Boundary terms in a cluster bound for the Hubbard model on the triangular lattice at n = 4/3

Spin-½ electrons move on an infinite two-dimensional lattice. The bond vectors, in the lattice basis, are (1,0), (0,1), (1,1). Each site has six bonds.

  H = −Σ_bonds t T_ij + Σ_sites U d_i,

with T_ij = Σ_σ (c†_iσ c_jσ + h.c.), n_i = n_i↑ + n_i↓ and d_i = n_i↑ n_i↓. Here t = 1 and U = 6. There are n = 4/3 electrons per site, and e is the ground-state energy per site.

Take the cluster 00 01 10 11 12 21, with sites numbered 1 to 6 in that order. Sites are named by position, so 10 is the site at (1,0). Which equalities between the means of equivalent operators raise its lower bound on e most, starting from equal weights?

Bounds are rounded outwards (lower ones down, upper ones up). Gaps and percentages come from the printed numbers.

Averaging a ground state over the lattice's symmetries keeps its energy and gives equivalent terms equal means. So if a cluster operator h has the same total coefficient, for each type of term, as one cell of H − μ Σ n_i, then e − (4/3)μ = ⟨h⟩, which is at least the lowest level λ of h over all sectors of particle number and Sᶻ. Each bound has its own best μ, and a cluster's means refer to a mixture of the lowest states of h with the right density. The cluster has the bonds 12 13 14 24 25 34 36 45 46. Equal weights give
  h = −(1/3)(T_12 + T_13 + T_14 + T_24 + T_25 + T_34 + T_36 + T_45 + T_46) + (d_1 + d_2 + d_3 + d_4 + d_5 + d_6) − μ[(1/6)(n_1 + n_2 + n_3 + n_4 + n_5 + n_6)],
and e ≥ 0.2665 at μ ≈ 6.67. The largest sector has 400 states. Some of the means that should agree are (uncertified)
  d_1 0.366, d_2 0.340, d_4 0.311, d_5 0.418;
  T_12 0.829, T_14 0.537, T_24 0.236, T_25 0.865, T_45 0.693;
  n_1 1.318, n_2 1.307, n_4 1.277, n_5 1.396.

Upper bounds come from trial states. Uncorrelated sites, filled at random so as to minimize just the on-site terms, have energy 2. A Hartree–Fock state in a quadrupled cell (local spins up to 0.29, hardly any net spin) gives e ≤ 0.9711. Separate strips holding 5/6 of the bonds, in matrix-product states of bond dimension 50, give e ≤ 1.0246. A gap is the distance from a lower bound to 0.9711, relative to the energy 2 − 0.9711 = 1.0289 gained over the uncorrelated sites.

If operators F and G are equivalent in the lattice, a multiple of F − G may be added to h, and the best one forces ⟨F⟩ = ⟨G⟩. Below, operators are averaged over the permutations generated by (2 3)(5 6). We write S_i for the spin at i, X_ij = Σ_σ (c†_iσ c_jσ + h.c.) n_i,−σ and Y_ij = Σ_σ (c†_iσ c_jσ + h.c.)(n_i,−σ − n_j,−σ)². For the five types of operator whose means disagree most, among simple ones on up to three orbitals, imposing just the most violated relation gives
  n_5 T_12 − n_2 T_34, with mean 0.932: e ≥ 0.3173;
  n_4 T_12 − n_5 T_24, with mean 0.881: e ≥ 0.2983;
  n_2 T_56 − n_2 T_16, with mean 0.837: e ≥ 0.2913;
  n_4 T_56 − n_2 T_15, with mean 0.814: e ≥ 0.2943;
  n_1 T_56 − n_5 T_16, with mean 0.792: e ≥ 0.2920.
Each step below makes such trials and keeps the best, reoptimizing all coefficients. An arrow is a translation, and ~ another symmetry.
step | F | G | their sites | ⟨F⟩, ⟨G⟩ before | both after | lower bound | its rise as a share of the starting gap
1 | n_5 T_12 | n_2 T_34 | 12 00 01 ~ 01 10 11 | 1.266, 0.334 | 1.166 | 0.3173 | 7.2%
2 | n_1 n_2 n_5 | n_2 n_3 n_4 | 00 01 12 ~ 01 10 11 | 2.512, 1.432 | 2.198 | 0.3406 | 3.3%
3 | n_4 T_56 | n_2 T_15 | 11 12 21 ~ 01 00 12 | −0.511, −1.143 | −0.896 | 0.3662 | 3.6%
4 | X_54 | X_41 | 12 11 ~ 11 00 | 0.665, 0.239 | 0.518 | 0.3944 | 4.0%
5 | n_4 S_2·S_3 | n_2 S_1·S_5 | 11 01 10 ~ 01 00 12 | 0.081, −0.332 | −0.216 | 0.4134 | 2.7%
6 | Y_45 | Y_24 | 11 12 ~ 01 11 | 0.284, 0.126 | 0.162 | 0.4232 | 1.4%
7 | X_52 | X_45 | 12 01 ~ 11 12 | 0.606, 0.409 | 0.466 | 0.4355 | 1.7%
8 | n_1 S_5·S_6 | n_5 S_1·S_6 | 00 12 21 ~ 12 00 21 | −0.047, −0.262 | −0.189 | 0.4489 | 1.9%
9 | n_5 T_13 | n_2 T_36 | 12 00 10 ~ 01 10 21 | 0.857, 0.703 | 0.774 | 0.4535 | 0.7%

At step 5 the largest mismatch, 0.480 between n_5 T_23 and n_2 T_16, would have gained 0.0078, against 0.0190 for the one kept. Steps 1, 2, 3, 4, 5, 6, 7, 8 and 9 bring in operators that h did not contain. Rounded to three decimals, the final certificate, at μ = 6.748, adds to h
  0.035(n_5 T_12 − n_2 T_34) + 0.051(n_1 n_2 n_5 − n_2 n_3 n_4) + 0.06(n_4 T_56 − n_2 T_15) + 0.214(X_54 − X_41) − 0.058(n_4 S_2·S_3 − n_2 S_1·S_5) + 0.281(Y_45 − Y_24) + 0.226(X_52 − X_45) + 0.118(n_1 S_5·S_6 − n_5 S_1·S_6) + 0.059(n_5 T_13 − n_2 T_36).
With 0, 1, 2, … electrons the lowest levels are about 0.00, −2.20, −4.39, −5.80, −7.00, −7.81, −8.28, −8.541, −8.544, −8.512, −8.43, −8.08, −7.50. The proved minimum gives e ≥ −8.5440 + 6.748 × 4/3 ≥ 0.4533. A separate certificate, not shown, has less rounded coefficients, and its own minimum over all particle numbers gives 0.4535.

Optimizing the weights of H's terms imposes 10 relations and gives 0.4197. Whole families, with P_ij = c†_i↑ c†_i↓ c_j↓ c_j↑ + h.c., S_ij = ½ c†_i σ c_j + h.c. (σ being the Pauli matrices) and R_kij = c†_k↑ c†_k↓ (c_i↓ c_j↑ + c_j↓ c_i↑) + h.c., add to that:
family | more relations | lower bound | share of that gap closed
+ S_k·S_ij | 23 | 0.5036 | 15%
+ X_ij | 13 | 0.4890 | 13%
+ d_k T_ij | 23 | 0.4747 | 10%
+ n_k T_ij | 23 | 0.4719 | 9.5%
+ Y_ij | 6 | 0.4708 | 9.3%
+ n_k S_i·S_j | 23 | 0.4697 | 9.1%
+ d_k S_i·S_j | 23 | 0.4676 | 8.7%
+ R_kij | 23 | 0.4652 | 8.3%
+ S_i·S_j | 6 | 0.4589 | 7.1%
+ T_ij | 2 | 0.4525 | 5.9%
+ n_i d_j | 13 | 0.4338 | 2.6%
+ P_ij | 6 | 0.4332 | 2.4%
+ d_i d_j | 6 | 0.4331 | 2.4%
+ n_i n_j | 6 | 0.4293 | 1.7%
+ n_k n_i n_j | 7 | 0.4286 | 1.6%
+ the families on up to two orbitals together | 58 | 0.5112 | 17%
The first eight families' largest mismatches at the optimized weights are S_5·S_16 −0.121 against S_1·S_56 −0.261; X_56 −0.358 against X_15 −0.627; d_2 T_56 −0.110 against d_2 T_16 −0.290; n_2 T_56 −0.554 against n_2 T_16 −1.120; Y_56 −0.152 against Y_15 −0.439; n_4 S_5·S_6 0.015 against n_2 S_1·S_5 −0.291; d_4 S_5·S_6 −0.00003 against d_2 S_1·S_5 −0.107; R_526 −0.029 against R_126 −0.084.
The last row took 2 s from a warm start, and the nine chosen relations reach 76% of its gain over their starting point.

The gap 0.4599 of the best bound splits among the terms of H by the difference of their uncertified means:
term | coefficient per site | mean in the bound | in the best trial state | part of the gap
d_i | 6 | 0.3634 | 0.3605 | −0.017
T_ij | −3 | 0.5564 | 0.3974 | 0.477

Result: 0.5112 ≤ e ≤ 0.9711, a gap of 45%. The lower bound comes from adding the families on up to two orbitals together, by a separate certificate that is not shown.